Choosing moments to bound the energy of the cation of divinyl ether in the Pariser–Parr–Pople model

The neutral parent is C₄H₆O, with the SMILES C=COC=C. Its five heavy atoms, numbered in that order, have one π orbital each, and the four bonds are 1–2–3–4–5. The Hamiltonian is H = −t Σ hᵢⱼ + Σ εᵢnᵢ + U Σ nᵢ↑nᵢ↓ + Σ Vᵢⱼ(nᵢ − zᵢ)(nⱼ − zⱼ), where hᵢⱼ = Σσ (c†ᵢσ cⱼσ + h.c.) hops along a bond. Here t = 2.4 eV and U = 11.26 eV. The site energy εᵢ is −12 eV on oxygen 3, and 0 elsewhere. The core charge zᵢ is 2 on atom 3, and 1 elsewhere. The geometry is idealized as flat, with bonds of 1.4 Å and 120° angles; 1–2–3–4 and 2–3–4–5 are trans. The last sum has each pair of atoms once. At r Å apart, Vᵢⱼ is Ohno's form U/√(1 + (Ur/14.4)²) rounded to 0.01 eV, which at the shortest distances gives 7.59 eV at 1.40 Å, 5.25 eV at 2.425 Å and 3.67 eV at 3.704 Å.

E₀ is the lowest energy of this finite lattice model with five π electrons. Which of 10 families of constraints raise a lower bound on it most?

Bounds are rounded outwards (lower ones down, upper ones up), and in the table of candidates, shares between 1.5% and 2% are rounded down. Unless stated otherwise, gaps and percentages come from the printed numbers.

The Hückel levels are −12.923, −2.400, −1.897, 2.400 and 2.820 eV, so five free electrons leave an open shell, with one in the orbital at −1.897 eV, at a total of −32.54 eV. With the interaction, the best determinant found gives E₀ ≤ −22.082827 eV, and a numerical eigenvector of spin 1/2 over 100 determinants gives E₀ ≤ −22.535966 eV. Their difference, 0.453139 eV, serves as the correlation energy.

A ground state chosen with total Sᶻ = ½ makes the matrix ⟨A†B⟩ positive semidefinite for A, B in any list of operators, and has ⟨A†(Σnᵢ − 5)⟩ = ⟨A†(Sᶻ − ½)⟩ = 0, so the least ⟨H⟩ under these conditions is a lower bound. The first list has 1, cᵢσ, nᵢ, nᵢ↑nᵢ↓, cᵢ↑cᵢ↓, the spins Sᵢ and their adjoints. Operators that lead to an impossible sector are set to annihilate the state. Averaging over the symmetry (1↔5, 2↔4) leaves 81 unknown moments, and the bound is −25.432578 eV. No state has the optimal moments found. They make atom 2 empty, single and double with probabilities p₀ = 0.100, p₁ = 0.900 and p₂ = 0.000, for which Cauchy–Schwarz limits √(⟨h₁₂⟩² + ⟨h₂₃⟩²) to √(8p₁)(√p₀ + √p₂) = 0.85, yet they have √(1.555² + 1.114²) = 1.91.

At atom 2 the equations of motion are
  [c₂↑, H] = −2.4c₁↑ − 2.4c₃↑ + 11.26n₂↓c₂↑ + φc₂↑,
  [n₂↓c₂↑, H] = 11.26n₂↓c₂↑ + φn₂↓c₂↑ − 2.4(n₂↓c₁↑ − S⁻₂c₁↓ + c†₁↓c₂↑c₂↓) − 2.4(n₂↓c₃↑ − S⁻₂c₃↓ + c†₃↓c₂↑c₂↓),
where φ = 7.59(n₁ − 1) + 7.59(n₃ − 2) + 5.25(n₄ − 1) + 3.67(n₅ − 1) is the potential of the other atoms.
They suggest some of these 10 candidates, each taken together with adjoints, spin-rotated images and i ↔ j:
- Hubbard operators: nᵢ↓cᵢ↑ on the 5 atoms
- spin-flip hops: c†ᵢ↑cⱼ↓ on the 4 bonds
- triplet pairs: cᵢ↑cⱼ↑ on the 4 bonds
- spin-dressed electrons: Sᶻᵢcⱼ↑ + S⁻ᵢcⱼ↓ on the 4 bonds
- pair-dressed holes: c†ⱼ↓cᵢ↑cᵢ↓ on the 4 bonds
- electron triples: cᵢ↑cᵢ↓cⱼ↑ on the 4 bonds
- exchange operators: Sᵢ·Sⱼ on the 4 bonds
- distant charge dressings: nᵢcₖ↑ on the 3 pairs i, k two bonds apart
- three-site operators: the spin-½ parts of c†cc, one factor per atom, on the 3 connected triples
- three-site density matrices: ρ ⪰ 0 on the 3 connected triples

Each round tries every candidate left. The table gives the share of the remaining gap that it closes, and the best is kept. A row ends when its family is kept. We stop after six rounds. Figures for sets whose bounds aren't printed use unrounded values.

candidate | round 1 | round 2 | round 3 | round 4 | round 5 | round 6
Hubbard operators | 58% | 6% | 6% | 31% | 53% | 55%
spin-flip hops | 25% | 10% | 8% | 10% | 8% | 1.8%
triplet pairs | 0% | 3% | 0% | 0% | 0% | 0%
spin-dressed electrons | 0.1% | 16%
pair-dressed holes | 45% | 3% | 6% | 28% | 59%
electron triples | 1.9% | 0.4% | 1% | 3% | 1% | 0.1%
exchange operators | 0% | 0% | 0% | 0.1% | 0% | 0%
distant charge dressings | 3% | 4% | 41%
three-site operators | 0% | 3% | 14% | 64%
three-site density matrices | 93%

round | added | moments | largest block | seconds for the kept set | E₀ ≥ | gap/correlation energy
1 | three-site density matrices | 364 | 9 | 1 | −22.734012 | 44%
2 | spin-dressed electrons | 390 | 9 | 1.0 | −22.702730 | 37%
3 | distant charge dressings | 436 | 10 | 1.1 | −22.633616 | 22%
4 | three-site operators | 655 | 19 | 2.6 | −22.570791 | 7.7%
5 | pair-dressed holes | 753 | 23 | 3.1 | −22.550415 | 3.2%
6 | Hubbard operators | 835 | 26 | 3.7 | −22.542523 | 1.4%

The distant charge dressings work together with the spin-dressed electrons: they raise the bound by 0.008 eV in round 2, but by 0.069114 eV in round 3. Once the three-site density matrices are in, the gain from Hubbard operators falls from 1.682 eV to 0.013 eV. Leaving one family out of the final set multiplies its gap by 84 (three-site density matrices), 2.4 (spin-dressed electrons), 9.7 (distant charge dressings), 5.1 (three-site operators), 2.5 (pair-dressed holes) and 2.2 (Hubbard operators).

Here are some uncertified moments of the optima found, beside the symmetry-averaged trial state's.

moment | round 1 | round 2 | round 6 | trial state
⟨n₁⟩ | 0.787 | 0.782 | 0.782 | 0.782
⟨n₂⟩ | 1.003 | 1.011 | 1.009 | 1.009
⟨n₃⟩ | 1.420 | 1.413 | 1.417 | 1.417
⟨n₁↑n₁↓⟩ | 0.066 | 0.065 | 0.060 | 0.061
⟨n₂↑n₂↓⟩ | 0.212 | 0.216 | 0.212 | 0.213
⟨n₃↑n₃↓⟩ | 0.456 | 0.449 | 0.452 | 0.452
⟨h₁₂⟩ | 1.477 | 1.484 | 1.480 | 1.483
⟨h₂₃⟩ | 1.025 | 1.010 | 0.995 | 0.993
⟨S₁·S₂⟩ | −0.293 | −0.295 | −0.304 | −0.305
⟨S₂·S₃⟩ | −0.144 | −0.138 | −0.134 | −0.132

The mean occupations per one-electron orbital, each rounded on its own, are:

level | round 1 | round 2 | round 6 | trial state
−12.923 | 1.754 | 1.746 | 1.746 | 1.746
−2.400 | 1.944 | 1.926 | 1.906 | 1.907
−1.897 | 1.138 | 1.156 | 1.168 | 1.170
2.400 | 0.045 | 0.077 | 0.089 | 0.088
2.820 | 0.119 | 0.095 | 0.091 | 0.089

With the multipliers checked in interval arithmetic, the families kept give −22.542523 ≤ E₀ ≤ −22.535966 eV.